Is there a bond in the 11nσ state of LiH³⁺?

An electron in ℝ³ has H = −½Δ − 3/r_A − 1/r_B in atomic units, with A and B fixed R apart. In ξ = (r_A+r_B)/R and η = (r_B−r_A)/R, the level that becomes 11n in the united atom, 11nσ, has axial angular momentum m = 0, no node in ξ and 10 nodes in η. With its energy E(R), does W = E + 3/R have a well, or dip under its limit at infinite R?

Bounds are rounded outwards (lower ones down, upper ones up), with the well's depth rounded down and distances after "good to" up. The percentage comes from the printed numbers.

The levels 1sσ, 2pσ, … differ only in η nodes and never cross. At large R the first 10 go to A's n = 1 to 8 and B's n = 1 to 2, so 11nσ ends at −1/18 on B (in a tie B's state is lower, as it feels the larger neighbour), with n = 3 and parabolic numbers n₁ = 0, n₂ = 2. There W ≈ −1/18 − 27/R² − 216/R³ (uncertified), which attracts at long range through the n = 3 state's dipole in the field of charge 3.

With E = −2p²/R², 2r_Ar_B(H−E) is the sum of X = −∂(ξ²−1)∂ + p²(ξ²−1) − 4Rξ on ξ > 1 and Y = −∂(1−η²)∂ + p²(1−η²) − 2Rη on |η| < 1. X's lowest eigenvalue α and Y's eleventh β grow with p and cancel at the level, so 11nσ lies above a trial energy exactly when α + β > 0 there. On Laguerre and Legendre series, X and Y are diagonal plus a sum of squares. Dropping the squares beyond a cut gives exact floors under α and β, and zeroing the coefficients beyond it gives ceilings.
An uncertified scan of the curve suggests three distances, and their energies the trial value W = −0.0569, where p² = 1.5R + 0.02845R²:
R = 120, p² ≈ 589.68: α ≥ −442 and β ≥ 444, so α + β ≥ 2.
R = 140, p² ≈ 767.62: α ≤ −514.5 and β ≤ 514.3, so α + β ≤ −0.2.
R = 160, p² ≈ 968.32: α ≥ −587.9 and β ≥ 588.4, so α + β ≥ 0.5.
So W is under −0.0569 at 140 but above it at 120 and 160, and has a minimum between. Shorter cuts at N Laguerre and L Legendre terms show how many that takes:
N | L | W(120) ≥ | W(140) ≤ | W(160) ≥ | well? | time
2 | 20 | −0.17336 | −0.03898 | −0.61321 | undecided | 9 ms
2 | 23 | −0.11100 | −0.04665 | −0.25141 | undecided | 10 ms
2 | 26 | −0.05864 | −0.05299 | −0.12548 | undecided | 10 ms
2 | 29 | −0.05751 | −0.05671 | −0.06208 | undecided | 10 ms
2 | 32 | −0.05687 | −0.05703 | −0.05713 | undecided | 10 ms
3 | 32 | −0.05630 | −0.05704 | −0.05669 | yes | 10 ms

Closer triples narrow it. W(132) is at least 0.00013 under W(130) and 5.2×10⁻⁵ under W(134). W(131.8) is at least 1.5×10⁻⁵ under W(131.6) and 2.4×10⁻⁶ under W(132). W(131.84) is at least 2.9×10⁻⁷ under W(131.82) and 5.4×10⁻⁷ under W(131.86). So a minimum lies within 0.02 of 131.84, where W ≤ −0.05724.

Here are more enclosures along 11nσ. The kinetic energy T, and W's slope, which the virial theorem gives as −(W+T)/R from unrounded values, are uncertified.
R | E | W + 1/18 | T | slope
79 | [−0.09087, −0.09086] | [0.00266, 0.00268] | 0.0542 | −1.7×10⁻⁵
110 | [−0.08264, −0.08263] | [0.00018, 0.00020] | 0.0656 | −9.3×10⁻⁵
132 | [−0.07997, −0.07996] | [−0.00169, −0.00167] | 0.0537 | 2.7×10⁻⁵
160 | [−0.07544, −0.07543] | [−0.00114, −0.00112] | 0.0543 | 1.5×10⁻⁵
210 | [−0.07049, −0.07048] | [−0.00065, −0.00063] | 0.0549 | 6.3×10⁻⁶
250 | [−0.06801, −0.06800] | [−0.00046, −0.00044] | 0.0551 | 3.7×10⁻⁶

To cover the gaps between these points, note that the product RE falls as R grows, with slope −T. So a floor under E at R keeps W ≥ −0.0585 inwards as far as (RE + 3)/(−0.0585):
E(250) ≥ −0.0681 gives RW ≥ −14.025, good to 240.
E(240) ≥ −0.0686 gives RW ≥ −13.464, good to 230.2.
E(230.2) ≥ −0.0692 gives RW ≥ −12.92984, good to 221.1.
E(221.1) ≥ −0.0698 gives RW ≥ −12.43278, good to 212.6.
E(212.6) ≥ −0.0703 gives RW ≥ −11.94578, good to 204.3.
E(204.3) ≥ −0.071 gives RW ≥ −11.5053, good to 196.7.
E(196.7) ≥ −0.0716 gives RW ≥ −11.08372, good to 189.5.
E(189.5) ≥ −0.0722 gives RW ≥ −10.6819, good to 182.6.
E(182.6) ≥ −0.0729 gives RW ≥ −10.31154, good to 176.3.
E(176.3) ≥ −0.0735 gives RW ≥ −9.95805, good to 170.3.
In all, 36 steps reach 0, the shortest 2.8 long at R = 133. W ≥ −0.0575 takes 71 steps (0.8 s). W ≥ −0.05729 takes 112 steps (1.3 s).

So the least W for R ≤ 250 is in [−0.05729, −0.05724], a gap of 3.0% of the depth 0.00168 that comes next. 11nσ is bound by at least 0.00168 hartree (0.045 eV) against −1/18. Multiplying both charges by t, at R/t, multiplies E by t² and the repulsion by t³, so it stays bound for t < 1 + 0.00168×131.84/3, which is at least 1.073.